⁷⁰Ge in the p3/2–f5/2–p1/2 shell model with a surface delta force, spin 5

⁷⁰Ge is modelled as four protons and ten neutrons outside an inert ⁵⁶Ni core, in the finite basis of the orbits 1p3/2, 0f5/2 and 1p1/2 at ε = 0, 0.8 and 1.1 MeV. They interact only through the surface delta force −4πA δ(Ω₁₂), with all radial integrals set to 1 and A = 0.4 MeV for pairs of isospin 0 and 0.25 MeV for isospin 1. Bound E, the lowest of the 525 levels with spin I = 5.

Bounds are rounded outwards (lower ones down, upper ones up). Gaps come from the printed numbers.

Diagonal elements of the interaction V, in MeV:
p3/2–p3/2, J = 0…3: −0.50, −0.48, −0.10, −0.48
p3/2–f5/2, J = 1…4: −1.44, −0.57, −0.30, −0.57 (T = 0) and 0, −0.09, 0, −0.29 (T = 1)
p3/2–p1/2, J = 1, 2: −0.80, −0.48 (T = 0) and 0, −0.20 (T = 1)
f5/2–f5/2, J = 0…5: −0.75, −0.65, −0.17, −0.37, −0.07, −0.57
f5/2–p1/2, J = 2, 3: −0.32, −0.80 (T = 0) and −0.30, 0 (T = 1)
p1/2–p1/2, J = 0, 1: −0.25, −0.40
Between J = 0 pairs in p3/2, f5/2, p1/2, V ≈ [−0.50, −0.61, −0.35; −0.61, −0.75, −0.43; −0.35, −0.43, −0.25].

Average over all determinants of protons (p3/2)⁴, neutrons (p3/2)⁴ (f5/2)⁶. Pair counts times means of the unrounded V, isospin 0 then 1, are 10·(−0.4800) + 18·(−0.1667) for p3/2–p3/2, 12·(−0.6000) + 36·(−0.1250) for p3/2–f5/2 and 15·(−0.1500) for f5/2–f5/2. With Σε = 4.8, this centroid, taken without regard to spin, is −16.95.

H is the sum over 91 pairs of V + (ε₁ + ε₂)/13, whose lowest eigenvalues, with their (J, T), are at least −2.312 (1, 0), −1.414 (0, 1), −1.308 (1, 0), −1.283 (2, 0), −1.246 (3, 0) and −0.759 (2, 1). So E ≥ 91·(−2.312) ≥ −210.40. By Yang's bound one pair state holds at most 14·12/(2·24) = 7/2 pairs, so filling the multiplets gives E ≥ (21/2)·(−2.312) + (21/2)·(−1.414) + (21/2)·(−1.308) + (35/2)·(−1.283) + (49/2)·(−1.246) + (35/2)·(−0.759) ≥ −119.12.

Minimizing ⟨H⟩ over two-body density matrices that obey necessary conditions gives a lower bound. Coupled to good angular momentum, the matrix has 63 entries, with ⟨I²⟩ = 30 (which fixes the spin only on average) and ⟨T²⟩ ≥ 12. D, Q and G require ⟨O†O⟩ ≥ 0 for O = aa, a†a† and a†a, and T1 and T2 require ⟨O†O + OO†⟩ ≥ 0 for a†a†a† and a†a†a, in blocks labelled by the rank and isospin of O. Where a row's optimum clearly violates a block not yet imposed, one is named. The last row gives up isospin averaging, to fix exactly Z = 4 valence protons.
conditions | blocks, largest size | E ≥ | gap | violated eigenvalue | time
D | 10, 5 | −93.50 | 3161% | G(1, 0): −4.8 | 30 ms
DQ | 20, 5 | −51.13 | 1395% | G(1, 0): −2.3 | 50 ms
DG | 22, 8 | −26.51 | 370% | Q(1, 0): −0.19 | 70 ms
DQG | 32, 8 | −24.99 | 306% | T2(3/2, 1/2): −0.30 | 0.1 s
+T1 | 45, 22 | −23.47 | 243% | T2(1/2, 1/2): −0.23 | 0.2 s
+T2 | 60, 66 | −20.41 | 115% | – | 1 s
+sharp Z | 64, 130 | −18.53 | 37% | – | 15 s
From above, diagonalization (1,158 states, 0.3 s) gives −17.64. So −18.53 ≤ E ≤ −17.64 MeV, with the lower bound from the +sharp Z row, whose own certificate isn't printed. Gaps to that upper bound are shares of 2.40 MeV, the depth of V's lowest eigenvalue.

In the trial state, the DQG certificate's squares make up its gap of 7.35 MeV (G 84%, Q 16%). Of its 12 G blocks, these matter most. Listed, from unrounded values, are the lowest eigenvalue at the DQ optimum, the MeV lost if the block is dropped, its squares' value in the trial state, and the main transitions in its leading square (where that is well determined).
block | eigenvalue | loss | value | transitions
(1, 0) | −2.31 | 3.5 | 0.39 | 66% f5/2→p3/2, 17% p3/2→p3/2, 11% p1/2→p1/2
(3, 0) | −0.97 | 2.2 | 0.90 | 43% p1/2→f5/2, 29% f5/2→f5/2, 12% f5/2→p1/2
(2, 1) | −0.41 | 1.9 | 2.93 | 21% f5/2→f5/2, 18% f5/2→p1/2, 16% p1/2→f5/2
(2, 0) | −2.09 | 1.8 | 0.74 | 44% f5/2→p3/2, 15% p1/2→f5/2, 14% p1/2→p3/2
(1, 1) | −1.00 | 0.30 | 1.09 | 31% f5/2→p3/2, 27% p3/2→f5/2, 25% f5/2→f5/2
(0, 0) | −0.84 | 0.087 | 0.10 | –

The orbits' occupations (uncertified), and the number of pairs in the fullest J = 0 isotriplet:
optimum | p3/2 | f5/2 | p1/2 | pairs
DQ | 4.24 | 7.75 | 2.01 | 14.60
DQG | 4.85 | 6.95 | 2.20 | 1.34
+T1 | 5.00 | 7.07 | 1.93 | 1.11
+T2 | 5.94 | 6.59 | 1.48 | 2.06
diagonalization | 6.14 | 6.28 | 1.58 | 1.85

With ⟨H⟩ ≤ −17.64 added, the last rung proves that the lowest state has, on average, 4.51 to 7.37 nucleons in p3/2, 4.59 to 8.14 in f5/2 and 0.38 to 3.05 in p1/2. So p3/2 holds at least 0.63 fewer than the 8 of simple filling.